Two unequal rooms joined by two doors

The hard box 0 < x < 9, 0 < y < 5 has a thin hard wall at x = 7, open for 1 < y < 2 and 3 < y < 4. Bound the lowest levels of the continuum −∇².

Bounds, including those on the lowest level's shift, are rounded outwards (lower ones down, upper ones up). Gaps, percentages and the shift come from the printed numbers.

Without the wall, the first levels are 106π²/2025 = 0.5166 and 181π²/2025 = 0.8822. With the doors shut, the first is 74π²/1225 = 0.5962047. At energy E, the mode sin qy with q = mπ/5 has κ = √(q² − E), and with unit value at the wall and zero at both ends, its slope drops there by D = κ(coth 7κ + coth 2κ).

Weinstein's method lowers the levels by relaxing ψ = 0 on the wall to the single condition ∫gψ dy = 0. Take g = 2 on (0, 0.75), 9 on (0.75, 1), 12 on (2, 2.25), 7 on (2.25, 2.75), 12 on (2.75, 3), 9 on (4, 4.25) and 2 on (4.25, 5), so that G = ∫g sin qy dy = [2 + 7 cos(3q/4) − 9 cos(q) + 12 cos(2q) − 5 cos(9q/4) + 5 cos(11q/4) − 12 cos(3q) + 9 cos(4q) − 7 cos(17q/4) − 2 cos(5q)]/q. At E = 0.588:

m | κ | D | G | G²/D ≤
1 | 0.4395632i | −6.426 | 12.357 | −23.76
3 | 1.7219 | 3.447 | −1.657 | 0.80
5 | 3.0466 | 6.093 | 9.240 | 14.02
7 | 4.331 | 8.662 | −3.359 | 1.31
9 | 5.603 | 11.21 | −3.427 | 1.05
11 | 6.869 | 13.74 | 1.893 | 0.27
13 | 8.132 | 16.26 | −0.604 | 0.03
15 | 9.394 | 18.79 | 6.681 | 2.38
17 | 10.654 | 21.31 | −1.553 | 0.12
19 | 11.913 | 23.83 | −1.177 | 0.06

The modes that the table skips have G = 0. The later terms add at most 0.88, for a total of at most −2.84. A negative total means that the constraint removes the one level below E, so λ₁ ≥ 0.588. From above, let ψ solve −∇²ψ = Eψ in each room. Across the doors it is piecewise linear, with 0 at the ends and 1 at 1.5 and 1 at 3.5. Its transform is F = [−2 sin(q) + 4 sin(3q/2) − 2 sin(2q) − 2 sin(3q) + 4 sin(7q/2) − 2 sin(4q)]/q². At E = 0.592:

m | κ | D | F | F²D ≤
1 | 0.4440899i | −13.106 | 0.8024 | −8.438
3 | 1.7208 | 3.445 | 0.287 | 0.284
5 | 3.046 | 6.092 | −0.8106 | 4.003
7 | 4.3304 | 8.661 | 0.203 | 0.357
9 | 5.602 | 11.20 | 0.395 | 1.748
11 | 6.869 | 13.74 | −0.2643 | 0.960
13 | 8.132 | 16.26 | −0.059 | 0.057
15 | 9.393 | 18.79 | 0.090 | 0.153
17 | 10.654 | 21.31 | −0.009 | 0.002
19 | 11.913 | 23.83 | −0.002 | 0.001

The modes that the table skips have F = 0. The later terms add at most 0.210, for a total of at most −0.663. This has the sign of ∫|∇ψ|² − Eψ², so λ₁ ≤ 0.592. With several functions of each kind the sums become matrices, whose negative eigenvalues count the levels. The first row below starts afresh, with a constant g on each piece of wall and a single hat function in each door, and later rows subdivide these, most finely near the wall's tips.

functions g, ψ | λ₁ | λ₂ | λ₃ | λ₄ | λ₁'s gap/shift | time
3, 2 | 0.5872 to 0.5917 | 1.160 to 1.182 | 1.757 to 1.774 | 2.062 to 2.151 | 70% | 0.2 s
10, 6 | 0.5889 to 0.5907 | 1.168 to 1.177 | 1.769 to 1.772 | 2.102 to 2.134 | 28% | 0.2 s
20, 14 | 0.58954 to 0.58996 | 1.171 to 1.174 | 1.770 to 1.771 | 2.113 to 2.122 | 6.5% | 0.3 s
44, 34 | 0.589727 to 0.589759 | 1.172 to 1.173 | 1.770 to 1.771 | 2.117 to 2.118 | 0.50% | 0.5 s

The shift of λ₁ from the shut room is 0.006445 to 0.006478, and the table divides by the first. That is 8.1% of what removing the wall would give, with 40% of it open.